Casimir inequalities for the spin-(5/2, 5/2, ½) Heisenberg branched chain

Each cell n ∈ ℤ has spins aₙ, bₙ and cₙ of lengths 5/2, 5/2 and ½ (ħ = 1), and

H = Σₙ [aₙ·cₙ + cₙ·aₙ₊₁ + aₙ·bₙ].

Bound the ground-state energy per cell, e, in exact rationals by adding angular momenta.

Bounds and percentage ranges are rounded outwards (lower ends down, upper ends up), but a fraction's decimal after ≈ is rounded to the nearest. The gap and percentages come from the printed bounds.

Averaged over n, let x = ⟨aₙ·cₙ + cₙ·aₙ₊₁⟩/2 and y = ⟨aₙ·bₙ⟩, so that e = 2x + y. A block here is two groups of spins, with one coupling inside each and one between them. The pairs in a group of total length A add up to [A(A + 1) − Σs(s + 1)]/2, and groups of lengths A ≥ B have a scalar product in [−B(A + 1), AB]. A block's lowest level, averaged over its images under the lattice's symmetries, is a linear inequality on the means, and a linear program combines these.

Single bonds give x ≥ −7/4 and y ≥ −35/4, so e ≥ −7/2 − 35/4 = −49/4 = −12.25.

Blocks of three spins:
- c₁·(a₁ + a₂) ≥ −½×(5 + 1), so x ≥ −3/2 (the last optimum had −7/4).
- a₁·(b₁ + c₁) ≥ −5/2×(3 + 1), so x + y ≥ −10 (was −21/2).
Then e = x + (x + y) ≥ −3/2 − 10 = −23/2 = −11.5. An optimal point is x = −3/2, y = −17/2.

Blocks of four spins:
- a₂·(c₁ + b₂ + c₂) ≥ −5/2×(7/2 + 1), so 2x + y ≥ −45/4 (was −23/2).
Then e = (2x + y) ≥ −45/4 = −11.25. An optimal point is x = −5/4, y = −35/4. Such blocks of five or six gain nothing in x and y alone.

All two-group blocks of up to six among seven consecutive spins (ordered a₁, b₁, c₁, a₂, …), with 13 unknowns, stay at −45/4.

From above, take products of blocks in which two groups at full length are coupled to their least total spin. The projection theorem gives the moments, and a bond between blocks has their product. Periods of 1, 2 and 3 cells were searched.
- Single spins, repeated every cell: point a₁ up and b₁, c₁ down. Then x = −5/4 and y = −25/4, so e ≤ −35/4 = −8.75.
- Pairs: nothing lower was found.
- Up to five spins, repeated every cell: couple b₁ + c₁ (spin 3) with a₁ to total spin ½, pointing up, so that ⟨a₁·b₁⟩ = −25/3, ⟨a₁·c₁⟩ = −5/3, ⟨bᶻ₁⟩ = 10/9, ⟨cᶻ₁⟩ = 2/9 and ⟨aᶻ₁⟩ = −5/6. Then x = (−5/27 − 5/3)/2 = −25/27 and y = −25/3, so e ≤ −275/27 ≈ −10.1852.

Numerically, locally translation-invariant density matrices on 7 spins certify e ≥ −10.942 (5 s for the best cluster tried), and a matrix-product state of bond dimension 32 certifies e ≤ −10.876 (1 s). The gap between the rational bounds −45/4 and −275/27 is 1.065, about 9.8% of |e| ≈ 10.876. By the numerical bounds, the rational lower bound's own error is 28 to 36% of that gap.

The matrix-product state has x = −1.324 and y = −8.229 (uncertified).

With coupling J on the y bonds, e = 2x + Jy. The inequalities above give:

J | optimal x, y | e ≥
0 to 1 | −3/2, −33/4 | −3 − (33/4)J
1 to 4 | −5/4, −35/4 | −5/2 − (35/4)J